Three charges: bounding the mean distance between particles 1 and 2 from both sides by a moment bootstrap

Particles 1, 2 and 3 move with masses 1, 1 and 4 and charges −1, −1 and 2, and their centre of mass is at rest. The distances of 1 and 2 from 3 are a and b, and from each other u. Throughout, ∇² stands for Σ∇ᵢ²/mᵢ and ∇f·∇g for Σ∇ᵢf·∇ᵢg/mᵢ, summed over the moving particles. E is the ground-state energy. In units with ħ = 1, in which the Coulomb energy of unit charges at unit distance is 1,
  H = −∇²/2 + V, with V = −2/a − 2/b + 1/u.
Take it as known from a trial state that E ≤ −2.3121. The trial state's other means are not bounds, however. The task is to bound the mean distance between particles 1 and 2 in the exact state, without a basis set.

The configurations are |a − b| ≤ u ≤ a + b. The cosines of the triangle's angles at 1, 2 and 3 are c₁ = (a² + u² − b²)/(2au), c₂ = (b² + u² − a²)/(2bu) and c = (a² + b² − u²)/(2ab). The lowest state is unique and has no nodes, so it is a function of a, b and u that is symmetric in a and b. With Δ = ∇²,
  |∇a|² = 5/4, |∇b|² = 5/4, |∇u|² = 2, ∇a·∇b = c/4, ∇a·∇u = c₁, ∇b·∇u = c₂, Δa = 5/(2a), Δb = 5/(2b), Δu = 4/u.
The quantity to bound is the mean of O = u. In the trial state, which comes from a large variational calculation, this mean is about 1.72 (computed).

Let ψ be the lowest state, ⟨X⟩ the mean of X with weight |ψ|², and g = ∇ ln ψ. For any function f, ⟨f(H − E)⟩ = 0, which after integrating by parts reads
  ⟨f|g|²/2 + f(V − E) − Δf/4⟩ = 0.
For any vector field Y, integrating by parts gives
  ⟨Y·g + div Y/2⟩ = 0,
where div(h∇v) = ∇h·∇v + hΔv. Here Y and ∇f must stay bounded near the charges, have no jumps, and grow at most like a power, so that no boundary term is left. The bootstrap keeps a few of these identities, forgets that they come from a wave function, and allows any probability distribution of the configuration and of g that satisfies them. The bound is the most extreme mean of any allowed distribution. An identity that this distribution already satisfies can't improve it alone. One that it violates may not either, if other distributions tie with it. To prove a bound, add the identities with multipliers, so that f and Y become sums, and κ multiplies the virial theorem, ⟨|g|²/2 − V′/2⟩ = 0, where V′ is the derivative of V with respect to a dilation, which multiplies each term by its degree in length. Completing the square in g gives
  ⟨f(V − E) − κV′/2 − Δf/4 + div Y/2 − |Y|²/(2(f + κ))⟩ ≤ 0, provided that f ≥ 0 and f + κ ≥ 0.
As f ≥ 0, this stays true with E raised to −2.3121. Call the function in these brackets U. Then if O + U ≥ C everywhere, ⟨O⟩ ≥ C, and if O − U ≤ C everywhere, ⟨O⟩ ≤ C. “Proved” means that this was verified rigorously for all configurations by Bernstein subdivision. Proved bounds are rounded outwards. Limits are for ε → 0⁺, and a vanishing probability can still add to a mean that is large there. The distributions are rounded, so they meet even the kept identities only to within about 3% of their terms.

Each round scans a list of 25 simple identities for single additions, taking each f with its matching Y. It also looks for groups, by adding all the identities up to some degree and, if they gain, dropping the least useful in turn. It sets aside additions that gain too little, are numerically doubtful, or would bring more than 8 new identities or 18 in all. Of the rest it keeps the one with the largest estimate of ln(old gap/new gap)/(n + 1), even if another has a better bound. Here n is the number of identities added, and the gap is to the trial state's mean of O. Any other additions shown are picked afterwards, and only if their bounds are worse and don't nearly tie. The tests on the distributions also come afterwards, and play no part in the choice.

First the lower bound. Start with (1) and (2):
  (1) f = 1: ⟨|g|²⟩/2 − 2⟨1/a⟩ − 2⟨1/b⟩ + ⟨1/u⟩ − E = 0.
  (2) Y = ∇a + ∇b: ⟨∇a·g⟩ + ⟨∇b·g⟩ + 5⟨1/a⟩/4 + 5⟨1/b⟩/4 = 0.
With f = 0.437 and Y = 0.7∇a + 0.7∇b, ⟨O⟩ ≥ 0.65 is proved.
The allowed distribution with the smallest ⟨O⟩ is about this one (computed), which no wave function has:
  probability 1 at a = 1/ε + 0.59, b = 1/ε + 0.07, u = 0.66 (both far away, in the same direction from 3), with g = −1.6∇a − 1.6∇b
  probability 3.8ε at a = 1 + ε, b = ε, u = 1 (particle 2 at 3, in line on the same side of 3), with g = −1.6∇a − 1.6∇b

Round 1. Some of the candidate identities, tested on this distribution with E = −2.3121:
  (3) f = a + b: ⟨(a + b)|g|²⟩/2 − 5⟨1/a⟩/8 − 5⟨1/b⟩/8 − 4 − 2⟨a/b⟩ + ⟨a/u⟩ − 2⟨b/a⟩ + ⟨b/u⟩ − E⟨a + b⟩ = 0.
    Here the left side tends to +∞.
  (4) Y = a∇b + b∇a: ⟨b∇a·g⟩ + ⟨a∇b·g⟩ + 5⟨a/b⟩/4 + 5⟨b/a⟩/4 + ⟨c⟩/4 = 0.
    Here the left side tends to −∞.
  (5) The virial theorem, from ⟨[H, G]⟩ = 0 for the generator G of dilations: ⟨|g|²⟩/2 − ⟨1/a⟩ − ⟨1/b⟩ + ⟨1/u⟩/2 = 0.
    Here the left side is 3.84 + 0 − 3.80 + 0.76 ≈ 0.80.
  (6) f = au + bu: ⟨(au + bu)|g|²⟩/2 − ⟨c₁ + c₂⟩/2 − ⟨a/u⟩ − 5⟨u/a⟩/8 − ⟨b/u⟩ − 5⟨u/b⟩/8 + ⟨a⟩ − 2⟨au/b⟩ − 2⟨bu/a⟩ + ⟨b⟩ − 4⟨u⟩ − E⟨au + bu⟩ = 0.
    Here the left side tends to +∞.
  (7) Y = au∇b + bu∇a: ⟨bu∇a·g⟩ + ⟨au∇b·g⟩ + 5⟨au/b⟩/4 + 5⟨bu/a⟩/4 + ⟨ac₂⟩/2 + ⟨bc₁⟩/2 + ⟨uc⟩/4 = 0.
    Here the left side tends to −∞.
  (8) Y = au∇a + bu∇b: ⟨au∇a·g⟩ + ⟨bu∇b·g⟩ + 15⟨u⟩/4 + ⟨ac₁⟩/2 + ⟨bc₂⟩/2 = 0.
    Here the left side tends to −∞.
  (9) Y = ∇u: ⟨∇u·g⟩ + 2⟨1/u⟩ = 0.
    Here the left side is 0 + 3.03 ≈ 3.03.
  (10) Y = u∇u: ⟨u∇u·g⟩ + 3 = 0.
    Here the left side is 0 + 3.00 ≈ 3.00.
Adding identities to those kept so far would give (computed):
  (6), (7) and (8): no gain (meaning under about 1% of what is left to gain)
  (9): ⟨O⟩ ≥ 0.90
  (5): ⟨O⟩ ≥ 0.75
  (3), (4), (5) and (10): ⟨O⟩ ≥ 1.25
Keep (3), (4), (5) and (10). Leaving one of them out would give, for example (computed):
  (3), (4) and (5) alone: ⟨O⟩ ≥ 0.77
  (3), (4) and (10) alone: ⟨O⟩ ≥ 1.10
With f = 0.73 + 0.09a + 0.09b, Y = (1.7 + 0.15b)∇a + (1.7 + 0.15a)∇b + 0.24u∇u and κ = 0.6, ⟨O⟩ ≥ 1.24 is proved.
The allowed distribution with the smallest ⟨O⟩ is about this one (computed), which no wave function has:
  probability 0.923 at a = 0.86, b = 0.86, u = 1.14 (83° apart as seen from 3), with g = −1.23∇a − 1.23∇b − 0.18∇u
  probability 0.077 at a = 1.09, b = 0.14, u = 0.95 (in line on the same side of 3), with g = −1.19∇a − 1.29∇b − 0.16∇u
  probability 0.27ε² at a = 1/ε + ε, b = ε, u = 1/ε (particle 2 at 3, particle 1 far away, in line on the same side of 3), with g = −1.67∇b − 2.67∇u
  probability 0.12ε² at a = 1/ε² + 0.5/ε, b = 0.5/ε, u = 1/ε² + 1/ε (both far away, in line on opposite sides of 3), with g = −1.67∇b − 2.67∇u

Round 2. Some of the candidate identities, tested on this distribution with E = −2.3121:
  (11) Y = u∇a + u∇b: ⟨u∇a·g⟩ + ⟨u∇b·g⟩ + ⟨c₁ + c₂⟩/2 + 5⟨u/a⟩/4 + 5⟨u/b⟩/4 = 0.
    Here the left side is −2.20 − 2.48 + 0.61 + 1.61 + 2.52 ≈ 0.06.
  (9) as above.
    Here the left side is −1.85 + 1.78 ≈ −0.07.
  (12) Y = a∇u + b∇u: ⟨(a + b)∇u·g⟩ + ⟨c₁ + c₂⟩/2 + 2⟨a/u⟩ + 2⟨b/u⟩ = 0.
    Here the left side is −4.02 + 0.61 + 1.57 + 1.42 ≈ −0.42.
  (13) f = u: ⟨u|g|²⟩/2 − ⟨1/u⟩ + 1 − 2⟨u/a⟩ − 2⟨u/b⟩ − E⟨u⟩ = 0.
    Here the left side is 4.15 − 0.89 + 1.00 − 2.58 − 4.03 + 2.88 ≈ 0.53.
  (14) Y = a∇a + b∇b: ⟨a∇a·g⟩ + ⟨b∇b·g⟩ + 15/4 = 0.
    Here the left side is −1.78 − 1.36 + 3.75 ≈ 0.61.
Adding identities to those kept so far would give (computed):
  (11): no gain
  (9): no gain
  (12): ⟨O⟩ ≥ 1.27
  (12), (13) and (14): ⟨O⟩ ≥ 1.39
Keep (12), (13) and (14). Leaving one of them out would give, for example (computed):
  (12) and (13) alone: ⟨O⟩ ≥ 1.28
  (13) and (14) alone: ⟨O⟩ ≥ 1.37
With f = 0.01 + 0.367a + 0.367b − 0.08u, Y = (0.9 + 0.44a + 0.46b)∇a + (0.9 + 0.46a + 0.44b)∇b + (−0.07a − 0.07b + 0.31u)∇u and κ = 0.8, ⟨O⟩ ≥ 1.38 is proved.
One more round was tried, but did not end in a better proved bound.

Now the upper bound. Start with (1) and (2).
No bound is found with these alone, so the search first adds (15), (16) and (17):
  (15) f = a² + b²: ⟨(a² + b²)|g|²⟩/2 − 15/4 − 2⟨a²/b⟩ + ⟨a²/u⟩ − 2⟨a⟩ − 2⟨b²/a⟩ + ⟨b²/u⟩ − 2⟨b⟩ − E⟨a² + b²⟩ = 0.
  (16) Y = a²∇b + b²∇a: ⟨b²∇a·g⟩ + ⟨a²∇b·g⟩ + 5⟨a²/b⟩/4 + 5⟨b²/a⟩/4 + ⟨ac⟩/4 + ⟨bc⟩/4 = 0.
  (17) Y = a²∇a + b²∇b: ⟨a²∇a·g⟩ + ⟨b²∇b·g⟩ + 5⟨a⟩/2 + 5⟨b⟩/2 = 0.
With f = 1.25 + 0.49a² + 0.49b² and Y = (2 + 0.34a² + 0.8b²)∇a + (2 + 0.8a² + 0.34b²)∇b, ⟨O⟩ ≤ 2.72 is proved.
The allowed distribution with the largest ⟨O⟩ is about this one (computed), which no wave function has:
  probability 0.83 at a = 1.325, b = 1.325, u = 2.65 (in line on opposite sides of 3), with g = −1.35∇a − 1.35∇b
  probability 0.17 at a = 3.31, b = 0.38, u = 2.93 (in line on the same side of 3), with g = −0.873∇a − 1.62∇b
  probability 0.58ε² at a = ε + ε², b = ε², u = ε (both at 3, in line on the same side of 3), with g = −1.6∇a − 1.6∇b
  probability 0.11ε⁴ at a = 1/ε² + 1/ε, b = 1/ε, u = 1/ε² (both far away, in line on the same side of 3), with g = −0.694∇a − 1.63∇b

Round 1. Some of the candidate identities, tested on this distribution with E = −2.3121:
  (9) as above.
    Here the left side is −2.11 + 0.74 ≈ −1.37.
  (13) as above.
    Here the left side is 5.24 − 0.37 + 1.00 − 3.62 − 5.94 + 6.24 ≈ 2.55.
  (11) as above.
    Here the left side is −3.71 − 4.09 + 0.83 + 2.26 + 3.71 ≈ −1.00.
  (10) as above.
    Here the left side is −5.57 + 3.00 ≈ −2.57.
  (4) as above.
    Here the left side is −1.58 − 2.75 + 2.89 + 1.06 − 0.17 ≈ −0.55.
  (14) as above.
    Here the left side is −2.33 − 1.63 + 3.75 ≈ −0.21.
  (12) as above.
    Here the left side is −5.47 + 0.83 + 1.21 + 0.87 ≈ −2.56.
  (5) as above.
    Here the left side is 1.93 − 0.68 − 1.65 + 0.19 ≈ −0.21.
Adding identities to those kept so far would give (computed):
  (12): ⟨O⟩ ≤ 2.56
  (4), (9), (10), (11), (13) and (14): ⟨O⟩ ≤ 1.90
  (11) and (13): ⟨O⟩ ≤ 2.29
  (5): ⟨O⟩ ≤ 2.65
Keep (4), (9), (10), (11), (13) and (14). Leaving one of them out would give, for example (computed):
  (4), (9), (10), (11) and (13) alone: ⟨O⟩ ≤ 2.00
  (9), (10), (11), (13) and (14) alone: ⟨O⟩ ≤ 2.28
With f = 1.63 + 0.99u + 0.243a² + 0.243b² and Y = (2.624 − 0.4a + 0.9b + 0.7u + 0.19a² + 0.39b²)∇a + (2.624 + 0.9a − 0.4b + 0.7u + 0.39a² + 0.19b²)∇b + (0.34u − 0.32)∇u, ⟨O⟩ ≤ 1.912 is proved.
The allowed distribution with the largest ⟨O⟩ is about this one (computed), which no wave function has:
  probability 0.749 at a = 1.79, b = 0.56, u = 2.07 (112° apart as seen from 3), with g = −1.01∇a − 1.49∇b − 0.085∇u
  probability 0.16 at a = 2.93, b = 1.05, u = 1.88 (in line on the same side of 3), with g = −0.988∇a − 1.66∇b − 0.055∇u
  probability 0.091 at a = 0.79, b = 0.16, u = 0.63 (in line on the same side of 3), with g = −1.25∇a − 1.64∇b + 0.044∇u
  probability 0.39ε³ at a = 1/ε + ε, b = ε, u = 1/ε (particle 2 at 3, particle 1 far away, in line on the same side of 3), with g = −0.782∇a − 1.6∇b
  probability 0.11ε² at a = ε + ε², b = ε, u = ε² (both at 3, in line on the same side of 3), with g = −1.61∇a − 1.61∇b + 0.2∇u

Round 2. Some of the candidate identities, tested on this distribution with E = −2.3121:
  (18) Y = ab∇a + ab∇b: ⟨ab∇a·g⟩ + ⟨ab∇b·g⟩ + ⟨a(15 + c)⟩/8 + ⟨b(15 + c)⟩/8 = 0.
    Here the left side is −1.76 − 2.51 + 3.53 + 1.13 ≈ 0.39.
  (5) as above.
    Here the left side is 2.26 − 0.59 − 2.06 + 0.35 ≈ −0.04.
  (19) Y = au∇u + bu∇u: ⟨(au + bu)∇u·g⟩ + 3⟨a⟩ + 3⟨b⟩ + ⟨u(c₁ + c₂)⟩/2 = 0.
    Here the left side is −6.75 + 5.64 + 1.81 + 1.22 ≈ 1.92.
  (20) f = ab: ⟨ab|g|²⟩/2 − 5⟨a/b⟩/8 − 5⟨b/a⟩/8 − 2⟨a⟩ + ⟨ab/u⟩ − 2⟨b⟩ − ⟨c⟩/8 − E⟨ab⟩ = 0.
    Here the left side is 2.91 − 2.06 − 0.19 − 3.76 + 0.64 − 1.20 + 0.004 + 2.90 ≈ −0.76.
  (7) as above.
    Here the left side is −1.60 − 7.15 + 8.09 + 0.76 + 0.13 + 0.29 − 0.06 ≈ 0.46.
Adding identities to those kept so far would give (computed):
  (18): ⟨O⟩ ≤ 1.895
  (5): no gain
  (19): ⟨O⟩ ≤ 1.846
  (18) and (20): ⟨O⟩ ≤ 1.873
  (7): ⟨O⟩ ≤ 1.875
Keep (19). With f = 1.246 + 0.735u + 0.2735a² + 0.2735b² and Y = (2.02 − 0.2a + 0.77b + 0.4u + 0.22a² + 0.439b²)∇a + (2.02 + 0.77a − 0.2b + 0.4u + 0.439a² + 0.22b²)∇b + (−0.254 + 0.12u + 0.043au + 0.043bu)∇u, ⟨O⟩ ≤ 1.85 is proved.

Round 3. Some of the candidate identities:
  (21) Y = ab∇u: ⟨ab∇u·g⟩ + 2⟨ab/u⟩ + ⟨ac₂⟩/2 + ⟨bc₁⟩/2 = 0.
Adding identities to those kept so far would give (computed):
  (5): no gain
  (21): ⟨O⟩ ≤ 1.825
  (3): ⟨O⟩ ≤ 1.827
  (18) and (20): ⟨O⟩ ≤ 1.831
Keep (21). With f = 1.156 + 0.69u + 0.339a² + 0.339b² and Y = (1.86 − 0.1a + 0.7b + 0.4u + 0.283a² + 0.543b²)∇a + (1.86 + 0.7a − 0.1b + 0.4u + 0.543a² + 0.283b²)∇b + (−0.22 + 0.08u − 0.09ab + 0.07au + 0.07bu)∇u, ⟨O⟩ ≤ 1.832 is proved.

Round 4. Some of the candidate identities:
  (22) Y = u²∇a + u²∇b: ⟨u²∇a·g⟩ + ⟨u²∇b·g⟩ + 5⟨u²/a⟩/4 + 5⟨u²/b⟩/4 + ⟨u(c₁ + c₂)⟩ = 0.
  (23) f = u²: ⟨u²|g|²⟩/2 − 3 − 2⟨u²/a⟩ − 2⟨u²/b⟩ + ⟨u⟩ − E⟨u²⟩ = 0.
  (24) Y = u²∇u: ⟨u²∇u·g⟩ + 4⟨u⟩ = 0.
Adding identities to those kept so far would give (computed):
  (12): ⟨O⟩ ≤ 1.822
  (22): ⟨O⟩ ≤ 1.821
  (5): no gain
  (22), (23) and (24): ⟨O⟩ ≤ 1.801
Keep (22), (23) and (24). Leaving one of them out would give, for example (computed):
  (23) and (24) alone: ⟨O⟩ ≤ 1.822
  (22) and (23) alone: ⟨O⟩ ≤ 1.814
With f = 0.4909 + 0.19u + 0.2432a² + 0.2432b² + 0.23u² and Y = (0.79 + 0.005a + 0.3b + 0.103a² + 0.458b² + 0.3u²)∇a + (0.79 + 0.3a + 0.005b + 0.458a² + 0.103b² + 0.3u²)∇b + (−0.149 + 0.04u − 0.07ab + 0.015au + 0.015bu + 0.09u²)∇u, ⟨O⟩ ≤ 1.805 is proved.

Together, 1.38 ≤ ⟨O⟩ ≤ 1.805.